Temple and Schur bounds for Ni₃Cr₂ as a ring of 5 with second-neighbour bonds

Sites 1, 2, 3 are Ni²⁺ (s = 1); sites 4, 5 are Cr³⁺ (s = 3/2). H = Σ J Sᵢ·Sⱼ over 10 bonds (model values, cm⁻¹):
J = 20 on 1–5, 3–4
J = 16 on 1–4, 2–4, 2–5, 3–5
J = 12 on 1–2, 2–3, 4–5
J = 8 on 1–3
Bound E(S), the lowest energy of total spin S, and find the ground state's spin.

Bounds are rounded outwards (lower ones down, upper ones up), and the squared elements w and the terms of Schur's sum are rounded up. Errors and differences come from the printed numbers.

With S(…) summing spins, H is H₀ = 8 S₁·S₃ + 12 S(1,3)·S₂ + 12 S₄·S₅ + 16 S(1,2,3)·S(4,5) plus V = 4 S₁·S₅ + 4 S₃·S₄. If S(1,3), S(1,2,3) and S(4,5) have spins a, b and c, H₀ has Kambe's levels ε = −2 a(a+1) − 2 b(b+1) − 2 c(c+1) + 8 S(S+1) − 73. Piece by piece,
  4 S₁·S₅ ≥ −4×1×(3/2 + 1) = −10
  4 S₃·S₄ ≥ −4×1×(3/2 + 1) = −10
So V ≥ −10 − 10 = −20.

By Weyl, a sector's nth level is at least its nth ε − 20; ρ is this bound for n = 2. Its first Kambe state has ⟨H⟩ = η ≥ E, where each bond of V adds J × projection factors × the dot product of the groups it joins. V's squared elements w to other states follow from 6j symbols, and only nonzero ones are listed. Temple gives E ≥ η − Σw/(ρ − η) if η < ρ. The Schur complement gives E ≥ L if L < ρ and Σ w/(ε − 20 − L) ≤ η − L.

S = 0, 7 multiplets: (a, b, c) = (2, 3, 3) at ε = −133, (2, 2, 2) at −109, (1, 2, 2) at −101, (2, 1, 1) at −93, …
  η = −133 + 4×(1/3)×(1/2)×(−12) + 4×(1/3)×(1/2)×(−12) = −149, and ρ = −129.
  To (1, 2, 2) at −101: w = (4 + 4)²×21/40 = 33.6
  Temple: E ≥ −149 − 33.6/20 ≥ −150.680.
  Schur: L = −150.153 works, as 33.6/29.153 ≤ 1.1526 ≤ 1.153.

S = 1, 18 multiplets: (a, b, c) = (2, 3, 3) at ε = −117, (2, 2, 3) at −105, (2, 3, 2) at −105, (1, 2, 3) at −97, …
  η = −117 + 4×(1/3)×(1/2)×(−11) + 4×(1/3)×(1/2)×(−11) = −395/3, between −131.66667 and −131.66666, and ρ = −125.
  To (2, 2, 3) at −105: w = (4 + 4)²×1/18 < 3.5556
  To (1, 2, 2) at −85: w = (4 + 4)²×7/15 < 29.867
  Temple: E ≥ −131.66667 − 33.4226/6.66666 ≥ −136.681.
  Schur: L = −133.163 works, as 3.5556/8.163 + 29.867/28.163 ≤ 0.43558 + 1.06051 = 1.49609 ≤ 1.49633.

Diagonalization certifies −149.80907 ≤ E(0) ≤ −149.80906. Errors from that upper end, relative to η − E ≈ −149 + 149.80906 = 0.80906, with Schur and Ritz keeping the lowest Kambe states exactly:
  Weyl: ≥ −153 (394%)
  Temple: ≥ −150.680 (108%)
  1 to 2 states: ≥ −150.153 (43%), ≤ −149 (100%)
  3 states: ≥ −149.8187 (1.2%), ≤ −149.785 (3.0%)
  5 states: ≥ −149.8186 (1.2%), ≤ −149.785 (3.0%)
  6 states: ≥ −149.80921 (0.019%), ≤ −149.80871 (0.043%)
Second-order perturbation theory, −149 − 33.6/32 ≈ −150.050, is too low by 30% of η − E.

For other spins Weyl gives E(2) ≥ −105 from (2, 3, 3), E(3) ≥ −57 from (2, 3, 3), E(4) ≥ 7 from (2, 3, 3), and no less for the rest. So S = 0 is lowest, by between −133.163 + 149.80906 = 16.64606 and −131.66666 + 149.80907 = 18.14241 cm⁻¹.